Bounds on the spin states of a tetrahedron of two-orbital ions with 11 electrons

The cluster has eight orbitals and 11 electrons, with model parameters in eV:
- ions A, C and D: orbitals a and b at ε = 0, with a raised by 0.3; U = 5, J = 0.8
- ion B: orbitals a and b at ε = 0, with a raised by 0.3; U = 5, J = 0.8
Each atom has Σ εᵢnᵢ + U Σ nᵢ↑nᵢ↓, plus Kanamori's (U − 5J/2)nᵢnⱼ − 2J Sᵢ·Sⱼ + J(c†ᵢ↑c†ᵢ↓cⱼ↓cⱼ↑ + h.c.) for each pair of its orbitals. The hopping −t Σσ (c†ᵢσ cⱼσ + h.c.) has t = 1.4 for A(a)–B(a), B(a)–C(a), C(a)–D(a), A(a)–D(a), A(a)–C(a) and B(a)–D(a).

E(S) is this finite model's lowest energy with total spin S, measured from 36.8 eV, the rounded minimum without hopping. Which spin is lowest, and how much of the Hilbert space does a proof need?

Bounds are rounded outwards (lower ones down, upper ones up, after a tiny safety margin that can shift even round values). Unless stated otherwise, differences and percentages come from the printed numbers.

Write n(s) for an atom with n electrons and spin s. The atomic multiplets used below are
- A, C and D: 1(1/2) at 0 and 0.3; 2(1) at 2.9; 2(0) at 4.446, 4.5 and 6.154; 3(1/2) at 11.3 and 11.6; 4(0) at 22.6
- B: 3(1/2) at 11.3

Sort the states of spin S into classes by the multiplet on each atom, merging classes that differ by a symmetry of the bond pattern. If a state's parts have lengths xₖ, then ⟨H⟩ ≥ Σ fₖxₖ² − 2Σ τₖₗxₖxₗ, where fₖ is class k's atomic energy and τₖₗ, for l < k, is the norm of the hopping between two classes. So this comparison matrix's lowest eigenvalue bounds E(S) from below. H also conserves the parity of the electron count in each of {A(a), B(a), C(a), D(a)}, A(b), B(b), C(b) and D(b), so each parity sector can have its own matrix, and E(S) is at least the least of their bounds. Numerically a lowest state lies in (odd, even, even, even, even) for S = 1/2, (even, even, even, odd, even) for S = 3/2 and (odd, odd, even, odd, even) for S = 5/2. There the matrix has nine classes for S = 1/2, nine classes for S = 3/2 and two classes for S = 5/2, of which the table lists the main ones. Hopping within a class lowers f by the amount shown.

class | A B C D | f | τ to earlier rows, S = 1/2 | τ to earlier rows, S = 3/2 | τ to earlier rows, S = 5/2 | x² at the bound, S = 1/2 | true weight
1 | 3(1/2) 3(1/2) 3(1/2) 2(1) | 0 | no such state | – | no such state | – | –
2 | 3(1/2) 3(1/2) 3(1/2) 2(1) | 0.3 | no such state | no such state | 1.40 within | – | –
3 | 3(1/2) 3(1/2) 3(1/2) 2(0) | 1.546 | 1.89 within | no such state | no such state | 0.381 | 0.649
4 | 3(1/2) 3(1/2) 3(1/2) 2(0) | 1.6 | no such state | – | no such state | – | –
5 | 3(1/2) 3(1/2) 3(1/2) 2(0) | 1.846 | no such state | 1.82 to 1, 1.41 to 4, 0.946 within | no such state | – | –
6 | 4(0) 3(1/2) 2(1) 2(1) | 2.9 | no such state | no such state | 2.80 to 2, 1.40 within | – | –
7 | 3(1/2) 3(1/2) 3(1/2) 2(0) | 3.254 | 1.31 to 3, 0.908 within | no such state | no such state | 0.143 | 0.112
8 | 3(1/2) 3(1/2) 3(1/2) 2(0) | 3.554 | no such state | 1.26 to 1, 0.977 to 4, 1.31 to 5, 0.454 within | no such state | – | –
9 | 4(0) 3(1/2) 2(1) 2(0) | 4.446 | no such state | 2.82 to 1, 1.98 to 5, 2.04 within | no such state | – | –
10 | 4(0) 3(1/2) 2(0) 2(0) | 5.992 | 3.82 to 3, 2.77 within | no such state | no such state | 0.155 | 0.161
11 | 4(0) 3(1/2) 2(1) 2(0) | 6.154 | no such state | 1.95 to 1, 1.98 to 8, 0.655 to 9, 1.67 within | no such state | – | –
12 | 4(0) 3(1/2) 2(0) 2(0) | 7.7 | 1.95 to 3, 2.82 to 7, 0.927 to 10, 2.37 within | no such state | no such state | 0.134 | 0.070
13 | 4(0) 3(1/2) 3(1/2) 1(1/2) | 8.4 | no such state | 2.21 to 1, 1.71 to 4, 1.63 to 9, 1.13 to 11, 2.80 within | no such state | – | –
14 | 4(0) 3(1/2) 3(1/2) 1(1/2) | 8.7 | 1.38 to 3, 1.99 to 7, 1.47 to 10, 2.42 to 12, 2.80 within | no such state | no such state | 0.131 | 0.0005
the rest | … | … | … | … | … | 0.056 | 0.007

With their entries unrounded, the whole matrices' lowest eigenvalues are at least −5.547, −5.420 and −2.888. Next, keep all states below a cut in f. Alone they give an upper bound. Keeping their coupling to the rest, whose own block is replaced by floors from its comparison matrix, gives a lower bound. For S = 1/2 the cuts keep 96, 248, 444 and 888 of 1008 states. The last row is a verified diagonalization, and the others took 5.5 s in all.

method | E(1/2) | E(3/2) | E(5/2)
classes by charge alone | ≥ −7.822 | ≥ −6.845 | ≥ −3.249
classes by multiplet | ≥ −8.366 | ≥ −7.540 | ≥ −2.888
classes by multiplet and parity | ≥ −8.366 | ≥ −7.540 | ≥ −2.888
cut at 1 eV | [−8.366, −1.099] | [−6.199, −1.099] | [−2.888, −1.099]
cut at 3 eV | [−6.514, −1.972] | [−4.453, −2.422] | [−2.888, −2.887]
cut at 6 eV | [−4.534, −2.660] | [−3.374, −2.833] | [−2.888, −2.887]
cut at 10 eV | [−3.336, −3.334] | [−3.222, −3.221] | [−2.888, −2.887]
all states | [−3.3353, −3.3352] | [−3.2211, −3.2210] | [−2.8871, −2.8870]

For S = 1/2 the multiplet bound in the sector shown misses the last row's upper end by 2.2118 eV, or 66% of |E(1/2)|, which measures the gain from hopping. Making the true state's couplings between classes all negative accounts for 24% of the unrounded slack; that part is interference around loops of classes. Finer classes needn't help: for S = 1/2 and 3/2, splitting the charge classes by multiplet lowers the bound. The ground state is a doublet, and the quartet is 114.1 to 114.3 meV higher. Given its upper bound, the rows down to the cut at 10 eV already exclude the other spins shown.

With every hopping scaled, the bound by multiplet and parity and a numerical eigenvector give these brackets.

factor | E(1/2) | E(3/2) | E(5/2) | width/|E(1/2)|
0.25 | [−0.805, −0.309] | [−0.738, −0.244] | [−0.22649, −0.22648] | 161%
0.5 | [−2.975, −1.085] | [−2.725, −0.980] | [−1.01050, −1.01049] | 174%
1.5 | [−14.192, −6.573] | [−12.695, −5.798] | [−4.89659, −4.89658] | 116%
2 | [−20.166, −9.924] | [−17.969, −8.480] | [−7.151, −6.948] | 103%